Bounds on the strength of the ¹A′ → ¹A″ line of formyl fluoride

Formyl fluoride, CHFO, has the SMILES FC=O, whose order numbers its heavy atoms. It is held planar, with these (y, z) in Å: F1 (−0.53, −1.15), C2 (0.02, 0.08), O3 (−0.61, 1.08), H on C2 (1.12, −0.01). Ĥ is the Coulomb Hamiltonian of 14 electrons (10 more are frozen) in 10 orbitals: 6a′² 7a′² 8a′² 1a″² 9a′² 2a″² 10a′² of Hartree–Fock (RHF) in cc-pVDZ, and the lowest 3 of the 4 virtual combinations closest to the STO-3G space. Its rounded integrals define a finite-basis problem, not the continuum one. Energies are in mEh, with totals counted from E(RHF) = −212.762 Eh. The Fock levels are 6a′ −906 (39% on F1), 7a′ −785 (46% on F1), 8a′ −724 (59% on O3), 1a″ −721 (78% on F1), 9a′ −632 (56% on F1), 2a″ −551 (62% on O3), 10a′ −506 (75% on O3), 3a″ 222 (63% on C2), 11a′ 475 (54% on C2) and 12a′ 590 (52% on C2). Percentages are uncertified weights of orbitals on atoms and, below, of vectors in excitations i → a of the RHF determinant (only the largest are listed). The active orbitals are then relaxed to minimize the mean energy of the two states below (CASSCF), and keep their names.

ψ₀ is the lowest of 2528 ¹A′ states and ψ₁ the lowest of 2422 ¹A″ states (in Cs), ω above it. Bound T = |⟨ψ₁|Σx|ψ₀⟩|, with the sum over electrons, in bohr, and this component's oscillator strength f = ⅔ωT² (ω in Eh), given sharp floors under the next level of each symmetry. The trial pairs φ₀, φ₁ start from the determinant with RHF's occupations and its best combination of single excitations (rank 0/1), and are improved by configuration interaction up to the given excitation ranks. Bounds are rounded outwards. Widths are taken from the printed bounds; other table entries, intermediate steps and diagnostics use unrounded values.

As an exception, the bounds on f come from the printed ones on T and ω. The sines s₀ and s₁ and the margin e are rounded up, and the percentage after “at least” down.

ψ₁ is 88% 10a′ → 3a″ and 4.3% 2a″ 10a′ → 3a″². The second levels, rounded down and proved by untimed Cholesky factorizations, are β = 330 for ¹A′ (73% 2a″ → 3a″) and 290 for ¹A″ (81% 9a′ → 3a″). Filling the highest eigenvalues of x in these orbitals, 0.75, 0.24, 0.09, 0, 0, 0 and 0, with 14 electrons gives ‖Σx‖ ≤ 2.2.

A trial state with mean energy E and spread σ is within an angle tan θ ≤ σ/(β − E) of its target; call the resulting sines s₀ and s₁. Let t = |⟨φ₁|Σx|φ₀⟩|, and let Δ_j = √(‖Σx φ_j‖² − t²) be the size of whatever else the operator makes of φ_j. Splitting each ψ along and across its φ, Cauchy–Schwarz puts T within e = s₁Δ₀ + s₀Δ₁ + s₀s₁‖Σx‖ of t cos θ₀ cos θ₁.

At rank 4/5, tan θ₀ ≤ 16.63/(330 + 81.25) and tan θ₁ ≤ 9.711/(290 − 136.28), so s₀ = 0.0405 and s₁ = 0.0631. There t = 0.1127, Δ₀ = 0.893 (70% 6a′ → 3a″ and 15% 8a′ → 3a″) and Δ₁ = 0.717 (53% 6a′ 10a′ → 3a″² and 14% 10a′ → 11a′). So e = 0.0631×0.893 + 0.0405×0.717 + 0.0405×0.0631×2.2 ≈ 0.091, and T lies between 0.9972×0.1127 − e and 0.1127 + e, in [0.02, 0.21]. Temple's corrections σ²/(β − E) are 0.672 and 0.613, which put ω in [216.9, 218.3] about E₁ − E₀ = 217.53.
trial pair | dimensions | ms | t | Δ₀ | Δ₁ | s₀ | s₁ | T | ω | f
rank 0/1 | 1/9 | 0.3 | 0.1385 | 0.938 | 0.782 | 0.759 | 0.987 | [0, 3.4] | [−1861, 659] | ≤ 5.1
rank 2/3 | 136/580 | 21 | 0.1139 | 0.897 | 0.720 | 0.287 | 0.556 | [0, 1.2] | [149, 253] | [0, 0.25]
rank 3/4 | 604/1462 | 290 | 0.1133 | 0.895 | 0.717 | 0.199 | 0.224 | [0, 0.56] | [207, 233] | [0, 0.049]
rank 4/5 | 1528/2192 | 1300 | 0.1127 | 0.893 | 0.717 | 0.0405 | 0.0631 | [0.02, 0.21] | [216.9, 218.3] | [0, 0.0065]
rank 5/6 | 2268/2422 | 2700 | 0.1127 | 0.893 | 0.717 | 0.0164 | <10⁻⁷ | [0.100, 0.125] | [217.55, 217.67] | [0.00145, 0.00227]

At rank 4/5, 62% of e comes from the upper state's angle alone; the upper state is 154 below its β, and the lower one 411. At rank 5/6, where one trial state is all but exact, T's interval, of first order in the errors, is 22% of its middle wide, while ω's, of second order, is 0.055%. This space has no diffuse or outer correlating orbitals, so the real line can lie far from the model's. The starting pair gives f = 0.00284, at least 25% too high.

Varying C2–O3 (moving its two sides rigidly), with new orbitals, rank 5/6 gives (omitting any geometry where the exact T or ω is too small, or ψ₁ is far from the starting φ₁):
C2–O3 | upper state | s₀ | s₁ | T | ω
1.00 Å | 90% 10a′ → 3a″ | 0.0103 | <10⁻⁷ | [0.195, 0.211] | [310.559, 310.611]
1.18 Å | 88% 10a′ → 3a″ | 0.0164 | <10⁻⁷ | [0.100, 0.125] | [217.55, 217.67]
1.40 Å | 87% 10a′ → 3a″ | 0.0383 | <10⁻⁷ | [0.036, 0.096] | [142.82, 143.27]

So T falls at each step from 1.00 Å to 1.40 Å. The energy ω falls at each step from 1.00 Å to 1.40 Å.